BH⁵⁺ at a bond length of 0.5: bounding the mean inverse distance from the nucleus of charge 1 from both sides by a moment bootstrap

An electron moves around two fixed nuclei on the z axis: A, of charge 5, at z = −0.25, and B, of charge 1, at z = 0.25. The boron nucleus is A, not B. The electron's distances are a from A and b from B. E is the ground-state energy. In atomic units, without the constant Coulomb energy between A and B,
  H = −∇²/2 + V, with V = −5/a − 1/b.
Take it as known from a trial state that E ≤ −14.4994. The trial state's other means are not bounds, however. The task is to bound the mean inverse distance from the nucleus of charge 1 in the exact state, without a basis set.

Use the prolate spheroidal coordinates λ = 2(a + b) and μ = 2(a − b), and let p = λ² − μ², so that λ ≥ 1, −1 ≤ μ ≤ 1 and V = 16μ/p − 24λ/p. The lowest state is unique and has no nodes, so it is a function of λ and μ. With Δ = ∇²,
  |∇λ|² = 16(λ² − 1)/p, |∇μ|² = 16(1 − μ²)/p, ∇λ·∇μ = 0, Δλ = 32λ/p, Δμ = −32μ/p.
The quantity to bound is the mean of O = 4λ/p + 4μ/p. In the trial state, which comes from a large variational calculation, this mean is about 2.051 (computed).

Let ψ be the lowest state, ⟨X⟩ the mean of X with weight |ψ|², and g = ∇ ln ψ. For any function f, ⟨f(H − E)⟩ = 0, which after integrating by parts reads
  ⟨f|g|²/2 + f(V − E) − Δf/4⟩ = 0.
For any vector field Y, integrating by parts gives
  ⟨Y·g + div Y/2⟩ = 0,
where div(h∇v) = ∇h·∇v + hΔv. Here Y and ∇f must stay bounded near the charges, have no jumps, and grow at most like a power, so that no boundary term is left. The bootstrap keeps a few of these identities, forgets that they come from a wave function, and allows any probability distribution of the configuration and of g that satisfies them. The bound is the most extreme mean of any allowed distribution. An identity that this distribution already satisfies can't improve it alone. One that it violates may not either, if other distributions tie with it. To prove a bound, add the identities with multipliers, so that f and Y become sums. Completing the square in g gives
  ⟨f(V − E) − Δf/4 + div Y/2 − |Y|²/(2f)⟩ ≤ 0, provided that f ≥ 0.
As f ≥ 0, this stays true with E raised to −14.4994. Call the function in these brackets U. Then if O + U ≥ C everywhere, ⟨O⟩ ≥ C, and if O − U ≤ C everywhere, ⟨O⟩ ≤ C. “Proved” means that this was verified rigorously for all configurations by Bernstein subdivision. Proved bounds are rounded outwards. Limits are for ε → 0⁺, and a vanishing probability can still add to a mean that is large there. The distributions are rounded, so they meet even the kept identities only to within about 3% of their terms.

Each round scans a list of 26 simple identities for single additions, taking each f with its matching Y. It also looks for groups, by adding all the identities up to some degree and, if they gain, dropping the least useful in turn. It sets aside additions that gain too little, are numerically doubtful, or would bring more than 6 new identities or 14 in all. Of the rest it keeps the one with the largest estimate of ln(old gap/new gap)/(n + 1), even if another has a better bound. Here n is the number of identities added, and the gap is to the trial state's mean of O. Any other additions shown are picked afterwards, and only if their bounds are worse and don't nearly tie. The tests on the distributions also come afterwards, and play no part in the choice.

First the lower bound. Start with (1) and (2):
  (1) f = 1: ⟨|g|²⟩/2 + 16⟨μ/p⟩ − 24⟨λ/p⟩ − E = 0.
  (2) Y = ∇λ: ⟨∇λ·g⟩ + 16⟨λ/p⟩ = 0.
These alone give nothing beyond the range of O itself (computed).

Round 1. Some of the candidate identities:
  (3) Y = ∇μ: ⟨∇μ·g⟩ − 16⟨μ/p⟩ = 0.
  (4) f = μ: ⟨μ|g|²⟩/2 + 8⟨μ/p⟩ − 24⟨λμ/p⟩ + 16⟨μ²/p⟩ − E⟨μ⟩ = 0.
  (5) Y = μ∇λ: ⟨μ∇λ·g⟩ + 16⟨λμ/p⟩ = 0.
Adding identities to those kept so far would give (computed):
  (3): ⟨O⟩ ≥ 2.00
  (4) and (5): no gain (meaning under about 1% of what is left to gain)
  (5): no gain
Keep (3). With f = 1 and Y = 1.25∇λ + 1.25∇μ, ⟨O⟩ ≥ 1.999 is proved.
The allowed distribution with the smallest ⟨O⟩ is about this one (computed), which no wave function has:
  probability 0.681 at λ = 3, μ = 0 (in the midplane), with g = −1.25∇λ − 1.25∇μ
  probability 0.22 at λ = 1, μ = 0 (between A and B, in the midplane), with g = −1.25∇λ − 1.25∇μ
  probability 0.099 at λ = 3, μ = 1 (on the axis, 0.50 from B), with g = −1.25∇λ − 1.25∇μ
  probability 0.77ε at λ = 1, μ = ε − 1 (at A), with g = −1.25∇λ − 1.25∇μ

Round 2. Some of the candidate identities, tested on this distribution with E = −14.4994:
  (6) f = λ: ⟨λ|g|²⟩/2 − 8⟨λ/p⟩ − 24⟨λ²/p⟩ + 16⟨λμ/p⟩ − E⟨λ⟩ = 0.
    Here the left side is 32.0 − 7.0 − 33.5 − 5.6 + 37.1 ≈ 23.0.
  (7) Y = λ∇λ: ⟨λ∇λ·g⟩ + 24⟨λ²/p⟩ − 8⟨1/p⟩ = 0.
    Here the left side is −42.3 + 33.5 − 5.5 ≈ −14.3.
  (4) as above.
    Here the left side is 1.24 − 2.98 + 8.35 + 6.36 + 1.44 ≈ 14.41.
  (5) as above.
    Here the left side is −1.98 − 5.57 ≈ −7.55.
  (8) Y = μ∇μ: ⟨μ∇μ·g⟩ + 8⟨1/p⟩ − 24⟨μ²/p⟩ = 0.
    Here the left side is 0 + 5.54 − 9.54 ≈ −4.00.
  (9) Y = λ∇μ: ⟨λ∇μ·g⟩ − 16⟨λμ/p⟩ = 0.
    Here the left side is −8.94 + 5.57 ≈ −3.37.
  (10) f = λμ: ⟨λμ|g|²⟩/2 + 16⟨λμ²/p⟩ − 24⟨λ²μ/p⟩ − E⟨λμ⟩ = 0.
    Here the left side is 3.71 + 6.75 + 6.57 + 4.31 ≈ 21.34.
  (11) Y = λμ∇λ: ⟨λμ∇λ·g⟩ + 24⟨λ²μ/p⟩ − 8⟨μ/p⟩ = 0.
    Here the left side is −5.94 − 6.57 + 2.98 ≈ −9.53.
Adding identities to those kept so far would give (computed):
  (6) and (7): no gain
  (10) and (11): no gain
  (4) and (5): no gain
  (4), (5), (6), (7), (8) and (9): ⟨O⟩ ≥ 2.035
  (5): no gain
Keep (4), (5), (6), (7), (8) and (9). Leaving one of them out would give, for example (computed):
  (4), (5), (6), (8) and (9) alone: ⟨O⟩ ≥ 2.001
  (4), (5), (6), (7) and (8) alone: ⟨O⟩ ≥ 2.001
With f = 1.03855 + 0.13594λ − 0.151μ and Y = (1.3512 + 0.183λ − 0.208μ)∇λ + (1.18 + 0.18λ − 0.204μ)∇μ, ⟨O⟩ ≥ 2.0346 is proved.
The allowed distribution with the smallest ⟨O⟩ is about this one (computed), which no wave function has:
  probability 0.41 at λ = 1.57, μ = −0.02 (0.39 from A), with g = −1.31∇λ − 1.17∇μ
  probability 0.32 at λ = 1.2, μ = −0.77 (0.11 from A), with g = −1.31∇λ − 1.18∇μ
  probability 0.27 at λ = 2.09, μ = −1 (on the axis, 0.27 from A), with g = −1.32∇λ − 1.19∇μ
  probability 0.11ε at λ = 1/ε + 1, μ = 1 (far away, on the axis, on the side of B), with g = −1.35∇λ − 1.32∇μ

Round 3. Some of the candidate identities, tested on this distribution with E = −14.4994:
  (12) Y = λ²∇μ: ⟨λ²∇μ·g⟩ − 16⟨λ²μ/p⟩ = 0.
    Here the left side is −11.9 + 12.4 ≈ 0.5.
  (13) f = λ²: ⟨λ²|g|²⟩/2 + 8⟨1/p⟩ − 24⟨λ²/p⟩ − 24⟨λ³/p⟩ + 16⟨λ²μ/p⟩ − E⟨λ²⟩ = 0.
    Here the left side tends to +∞.
  (14) Y = λ²∇λ: ⟨λ²∇λ·g⟩ + 32⟨λ³/p⟩ − 16⟨λ/p⟩ = 0.
    Here the left side tends to −∞.
  (11) as above.
    Here the left side is 12.9 − 18.7 + 3.0 ≈ −2.8.
Adding identities to those kept so far would give (computed):
  (12): ⟨O⟩ ≥ 2.0373
  (13) and (14): ⟨O⟩ ≥ 2.0406
  (11): no gain
Keep (13) and (14). Leaving one of them out would give, for example (computed):
  (13) alone: ⟨O⟩ ≥ 2.0399
With f = 1.23778 + 0.093λ − 0.22μ + 0.0007λ² and Y = (1.57944 + 0.137λ − 0.2965μ − 0.0009λ²)∇λ + (1.374 + 0.13λ − 0.3μ)∇μ, ⟨O⟩ ≥ 2.0402 is proved.
The allowed distribution with the smallest ⟨O⟩ is about this one (computed), which no wave function has:
  probability 0.36 at λ = 1.23, μ = −0.78 (0.11 from A), with g = −1.3∇λ − 1.16∇μ
  probability 0.28 at λ = 2.57, μ = −0.9 (0.42 from A), with g = −1.31∇λ − 1.18∇μ
  probability 0.28 at λ = 1.43, μ = 0.09 (0.34 from B), with g = −1.29∇λ − 1.13∇μ
  probability 0.041 at λ = 1.26, μ = −0.73 (0.13 from A), with g = −1.3∇λ − 1.16∇μ
  probability 0.039 at λ = 2.4, μ = 0.6 (0.45 from B), with g = −1.29∇λ − 1.13∇μ
  probability 0.013ε² at λ = 1/ε + 1, μ = 1 (far away, on the axis, on the side of B), with g = 1.29∇λ

Round 4. Some of the candidate identities, tested on this distribution with E = −14.4994:
  (15) f = μ²: ⟨μ²|g|²⟩/2 − 8⟨1/p⟩ + 24⟨μ²/p⟩ − 24⟨λμ²/p⟩ + 16⟨μ³/p⟩ − E⟨μ²⟩ = 0.
    Here the left side is 6.3 − 5.0 + 7.3 − 10.4 − 3.8 + 7.0 ≈ 1.4.
  (16) Y = μ²∇μ: ⟨μ²∇μ·g⟩ + 16⟨μ/p⟩ − 32⟨μ³/p⟩ = 0.
    Here the left side is −2.13 − 5.85 + 7.60 ≈ −0.38.
  (17) Y = μ²∇λ: ⟨μ²∇λ·g⟩ + 16⟨λμ²/p⟩ = 0.
    Here the left side is −7.71 + 6.92 ≈ −0.79.
  (11) as above.
    Here the left side is 16.2 − 18.0 + 2.9 ≈ 1.1.
Adding identities to those kept so far would give (computed):
  (17): ⟨O⟩ ≥ 2.0415
  (11): ⟨O⟩ ≥ 2.0412
  (15), (16) and (17): ⟨O⟩ ≥ 2.0435
Keep (15), (16) and (17). Leaving one of them out would give, for example (computed):
  (15) and (16) alone: ⟨O⟩ ≥ 2.0414
  (15) and (17) alone: ⟨O⟩ ≥ 2.0416
With f = 1.44789 + 0.112λ − 0.24167μ + 0.0037λ² − 0.0564μ² and Y = (1.85803 + 0.172λ − 0.322μ + 0.002λ² − 0.08μ²)∇λ + (1.604 + 0.15λ − 0.42μ − 0.08μ²)∇μ, ⟨O⟩ ≥ 2.0431 is proved.

Now the upper bound. Start with (1) and (2).
With f = 0.25 and Y = 0.63∇λ, ⟨O⟩ ≤ 9.1 is proved.
The allowed distribution with the largest ⟨O⟩ is about this one (computed), which no wave function has:
  probability 1 at λ = 3, μ = 1 (on the axis, 0.50 from B), with g = −2.52∇λ
  probability 2.5ε at λ = 1, μ = ε − 1 (at A), with g = −2.52∇λ
  probability 1.7ε at λ = 1 + ε, μ = 1 (at B), with g = −2.52∇λ

Round 1. Some of the candidate identities, tested on this distribution with E = −14.4994:
  (9) as above.
    Here the left side is 0 + 0.400 ≈ 0.400.
  (8) as above.
    Here the left side is 0 + 17.8 − 53.4 ≈ −35.6.
  (3) as above.
    Here the left side is 0 + 4.40 ≈ 4.40.
Adding identities to those kept so far would give (computed):
  (9): no gain
  (8): ⟨O⟩ ≤ 2.9
  (3): ⟨O⟩ ≤ 8.6
Keep (8). With f = 0.25 and Y = 0.4∇λ − 0.27μ∇μ, ⟨O⟩ ≤ 2.86 is proved.
The allowed distribution with the largest ⟨O⟩ is about this one (computed), which no wave function has:
  probability 0.78 at λ = 1.36, μ = −0.72 (0.16 from A), with g = −1.6∇λ − 0.778∇μ
  probability 0.22 at λ = 1.37, μ = 0.72 (0.16 from B), with g = −1.6∇λ + 0.778∇μ

Round 2. Some of the candidate identities, tested on this distribution with E = −14.4994:
  (3) as above.
    Here the left side is −2.54 + 4.88 ≈ 2.34.
  (6) as above.
    Here the left side is 20.2 − 8.1 − 33.3 − 6.6 + 19.8 ≈ −8.0.
  (7) as above.
    Here the left side is −22.3 + 33.3 − 6.0 ≈ 5.0.
  (5) as above.
    Here the left side is 6.56 − 6.62 ≈ −0.06.
  (16) as above.
    Here the left side is −1.32 − 4.88 + 5.06 ≈ −1.14.
Adding identities to those kept so far would give (computed):
  (3): ⟨O⟩ ≤ 2.76
  (6) and (7): no gain
  (5): no gain
  (16): ⟨O⟩ ≤ 2.84
  (3) and (16): ⟨O⟩ ≤ 2.37
Keep (3) and (16). With f = 0.632 and Y = 0.88∇λ + (0.5 − 0.344μ − 0.12μ²)∇μ, ⟨O⟩ ≤ 2.38 is proved.
The allowed distribution with the largest ⟨O⟩ is about this one (computed), which no wave function has:
  probability 0.743 at λ = 1.42, μ = −0.43 (0.25 from A), with g = −1.39∇λ − 0.99∇μ
  probability 0.2 at λ = 1.43, μ = −1 (on the axis, 0.11 from A), with g = −1.39∇λ − 1.15∇μ
  probability 0.057 at λ = 1.43, μ = 0.9 (0.13 from B), with g = −1.39∇λ − 0.15∇μ

Round 3. Some of the candidate identities, tested on this distribution with E = −14.4994:
  (4) as above.
    Here the left side is −6.3 − 2.6 + 11.1 + 4.9 − 6.8 ≈ 0.3.
  (5) as above.
    Here the left side is 7.43 − 7.39 ≈ 0.04.
  (6) as above.
    Here the left side is 18.2 − 7.3 − 31.3 − 7.4 + 20.6 ≈ −7.2.
  (13) as above.
    Here the left side is 25.9 + 5.1 − 31.3 − 44.6 − 10.5 + 29.3 ≈ −26.1.
  (9) as above.
    Here the left side is −7.47 + 7.39 ≈ −0.08.
  (10) as above.
    Here the left side is −8.9 + 6.9 + 15.8 − 9.7 ≈ 4.1.
  (11) as above.
    Here the left side is 10.6 − 15.8 + 2.6 ≈ −2.6.
  (17) as above.
    Here the left side is −7.01 + 6.94 ≈ −0.07.
  (7) as above.
    Here the left side is −20.9 + 31.3 − 5.1 ≈ 5.3.
Adding identities to those kept so far would give (computed):
  (4) and (5): ⟨O⟩ ≤ 2.33
  (6), (9) and (13): ⟨O⟩ ≤ 2.21
  (10) and (11): no gain
  (17): no gain
  (6) and (7): no gain
Keep (6), (9) and (13). Leaving one of them out would give, for example (computed):
  (6) and (13) alone: ⟨O⟩ ≤ 2.25
  (6) and (9) alone: no gain
With f = 0.836 − 0.053λ + 0.008λ² and Y = 1.05∇λ + (0.7 − 0.03λ − 0.37μ − 0.13μ²)∇μ, ⟨O⟩ ≤ 2.217 is proved.
The allowed distribution with the largest ⟨O⟩ is about this one (computed), which no wave function has:
  probability 0.726 at λ = 1.39, μ = −0.42 (0.24 from A), with g = −1.35∇λ − 1.02∇μ
  probability 0.23 at λ = 2.7, μ = −1 (on the axis, 0.43 from A), with g = −1.4∇λ − 1.14∇μ
  probability 0.029 at λ = 1.08, μ = −1 (on the axis, 0.020 from A), with g = −1.33∇λ − 1.15∇μ
  probability 0.015 at λ = 1.2, μ = 1 (on the axis, 0.050 from B), with g = −1.34∇λ − 0.21∇μ

Round 4. Some of the candidate identities, tested on this distribution with E = −14.4994:
  (18) f = μ³: ⟨μ³|g|²⟩/2 − 24⟨μ/p⟩ + 48⟨μ³/p⟩ − 24⟨λμ³/p⟩ + 16⟨μ⁴/p⟩ − E⟨μ³⟩ = 0.
    Here the left side is −4.43 + 8.41 − 9.95 + 6.93 + 4.12 − 4.32 ≈ 0.76.
  (7) as above.
    Here the left side is −26.5 + 31.6 − 5.3 ≈ −0.2.
  (11) as above.
    Here the left side is 19.1 − 18.2 + 2.8 ≈ 3.7.
  (5) as above.
    Here the left side is 8.94 − 7.80 ≈ 1.14.
  (19) Y = μ³∇λ: ⟨μ³∇λ·g⟩ + 16⟨λμ³/p⟩ = 0.
    Here the left side is 6.06 − 4.62 ≈ 1.44.
  (4) as above.
    Here the left side is −7.4 − 2.8 + 11.7 + 5.1 − 8.0 ≈ −1.4.
Adding identities to those kept so far would give (computed):
  (7): ⟨O⟩ ≤ 2.204
  (11): ⟨O⟩ ≤ 2.208
  (5): ⟨O⟩ ≤ 2.209
  (18) and (19): ⟨O⟩ ≤ 2.119
  (4) and (5): ⟨O⟩ ≤ 2.199
Keep (18) and (19). Leaving one of them out would give, for example (computed):
  (18) alone: ⟨O⟩ ≤ 2.195
  (19) alone: ⟨O⟩ ≤ 2.207
With f = 1.5856 − 0.074λ + 0.011λ² + 0.05μ³ and Y = (1.9837 + 0.07μ³)∇λ + (1.55 − 0.05λ − 0.479μ − 0.16μ²)∇μ, ⟨O⟩ ≤ 2.122 is proved.

Together, 2.0431 ≤ ⟨O⟩ ≤ 2.122.